A ferromagnet with one antiferromagnetic bond on a Möbius ladder of four rungs

For spins ½, Dᵢⱼ = 1/4 − Sᵢ·Sⱼ projects a pair on its singlet. Up to which K is the polarized state, of energy 0, a ground state?
  (a) H = D₁₂ + D₁₅ + D₁₈ + D₂₆ + D₃₄ + D₃₇ + D₄₅ + D₄₈ + D₅₆ + D₆₇ + D₇₈ − K·D₂₃
  (b) H = 4D₁₂ + D₁₅ + 4D₁₈ + 4D₂₃ + D₂₆ + 4D₃₄ + D₃₇ + 4D₄₅ + D₄₈ + 4D₆₇ + 4D₇₈ − K·D₅₆

Bounds are rounded outwards (lower ones down, upper ones up).

(a) By the octopus inequality of Caputo, Liggett and Richthammer, a star of positive couplings obeys Σᵢ JᵢDₖᵢ ≥ Σ JᵢJⱼDᵢⱼ/ΣJ, summed over the pairs of its ends, just as a star of conductances equals a mesh. Remove sites 1, 4, 6, 5, 7 and 8 in turn:
  D₁₂ + D₁₅ + D₁₈ ≥ (1/3)D₂₅ + (1/3)D₂₈ + (1/3)D₅₈
  D₃₄ + D₄₅ + D₄₈ ≥ (1/3)D₃₅ + (1/3)D₃₈ + (1/3)D₅₈, making (2/3)D₅₈
  D₂₆ + D₅₆ + D₆₇ ≥ (1/3)D₂₅ + (1/3)D₂₇ + (1/3)D₅₇, making (2/3)D₂₅
  (2/3)D₂₅ + (1/3)D₃₅ + (1/3)D₅₇ + (2/3)D₅₈ ≥ (1/9)D₂₃ + (1/9)D₂₇ + (2/9)D₂₈ + (1/18)D₃₇ + (1/9)D₃₈ + (1/9)D₇₈, making (4/9)D₂₇, (5/9)D₂₈, (19/18)D₃₇, (4/9)D₃₈ and (10/9)D₇₈
  (4/9)D₂₇ + (19/18)D₃₇ + (10/9)D₇₈ ≥ (76/423)D₂₃ + (80/423)D₂₈ + (190/423)D₃₈, making (41/141)D₂₃, (35/47)D₂₈ and (42/47)D₃₈
  (35/47)D₂₈ + (42/47)D₃₈ ≥ (210/517)D₂₃, making (23/33)D₂₃
So H ≥ (23/33 − K)D₂₃, whatever the number of flipped spins.

One flipped spin with amplitudes cᵢ has 2⟨ψ|Dᵢⱼ|ψ⟩ = (cᵢ − cⱼ)². Take the network's voltages, in reverse order: c₂ = 33, c₃ = 0,
  c₈ = (5c₂ + 6c₃)/11 = 15
  c₇ = (19c₃ + 20c₈ + 8c₂)/47 = 12
  c₅ = (2c₂ + 2c₈ + c₃ + c₇)/6 = 18
  c₆ = (c₂ + c₅ + c₇)/3 = 21
  c₄ = (c₃ + c₅ + c₈)/3 = 11
  c₁ = (c₂ + c₅ + c₈)/3 = 22
Then 2⟨ψ|H|ψ⟩ = 11² + 4² + 7² + 12² + 11² + 12² + 7² + 4² + 3² + 9² + 3² − 33²K = 759 − 1089K. The threshold is exactly K = 23/33 ≈ 0.6970.

Subtracting the mean of c leaves this unchanged, and makes the squared norm 2828 − 132²/8 = 650. At K = 1, then, the ground-state energy is at least 23/33 − 1 = −10/33 ≥ −0.3031 and at most (759 − 1089)/(2·650) = −33/130 ≤ −0.2538. Numerically (uncertified) it is −0.260.

(b) Remove sites 1, 3, 4, 8, 2 and 7 in turn:
  4D₁₂ + D₁₅ + 4D₁₈ ≥ (4/9)D₂₅ + (16/9)D₂₈ + (4/9)D₅₈
  4D₂₃ + 4D₃₄ + D₃₇ ≥ (16/9)D₂₄ + (4/9)D₂₇ + (4/9)D₄₇
  (16/9)D₂₄ + 4D₄₅ + (4/9)D₄₇ + D₄₈ ≥ (64/65)D₂₅ + (64/585)D₂₇ + (16/65)D₂₈ + (16/65)D₅₇ + (36/65)D₅₈ + (4/65)D₇₈, making (836/585)D₂₅, (36/65)D₂₇, (1184/585)D₂₈, (584/585)D₅₈ and (264/65)D₇₈
  (1184/585)D₂₈ + (584/585)D₅₈ + (264/65)D₇₈ ≥ (1168/4095)D₂₅ + (528/455)D₂₇ + (9636/16835)D₅₇, making (12/7)D₂₅, (12/7)D₂₇ and (212/259)D₅₇
  (12/7)D₂₅ + D₂₆ + (12/7)D₂₇ ≥ (12/31)D₅₆ + (144/217)D₅₇ + (12/31)D₆₇, making (1700/1147)D₅₇ and (136/31)D₆₇
  (1700/1147)D₅₇ + (136/31)D₆₇ ≥ (3400/3069)D₅₆, making (148/99)D₅₆
So H ≥ (148/99 − K)D₅₆.

The voltages are c₅ = 99, c₆ = 0,
  c₇ = (74c₆ + 25c₅)/99 = 25
  c₂ = (7c₆ + 12c₅ + 12c₇)/31 = 48
  c₈ = (297c₇ + 148c₂ + 73c₅)/518 = 42
  c₄ = (36c₅ + 9c₈ + 16c₂ + 4c₇)/65 = 74
  c₃ = (4c₂ + 4c₄ + c₇)/9 = 57
  c₁ = (4c₂ + c₅ + 4c₈)/9 = 51
Then 2⟨ψ|H|ψ⟩ = 4·3² + 48² + 4·9² + 4·9² + 48² + 4·17² + 32² + 4·25² + 32² + 4·25² + 4·17² − 99²K = 14652 − 9801K. The threshold is exactly K = 148/99 ≈ 1.4949.

The squared norm becomes 25820 − 396²/8 = 6218. At K = 2, then, the ground-state energy is at least 148/99 − 2 = −50/99 ≥ −0.5051 and at most (14652 − 19602)/(2·6218) = −2475/6218 ≤ −0.3980. Numerically it is −0.408.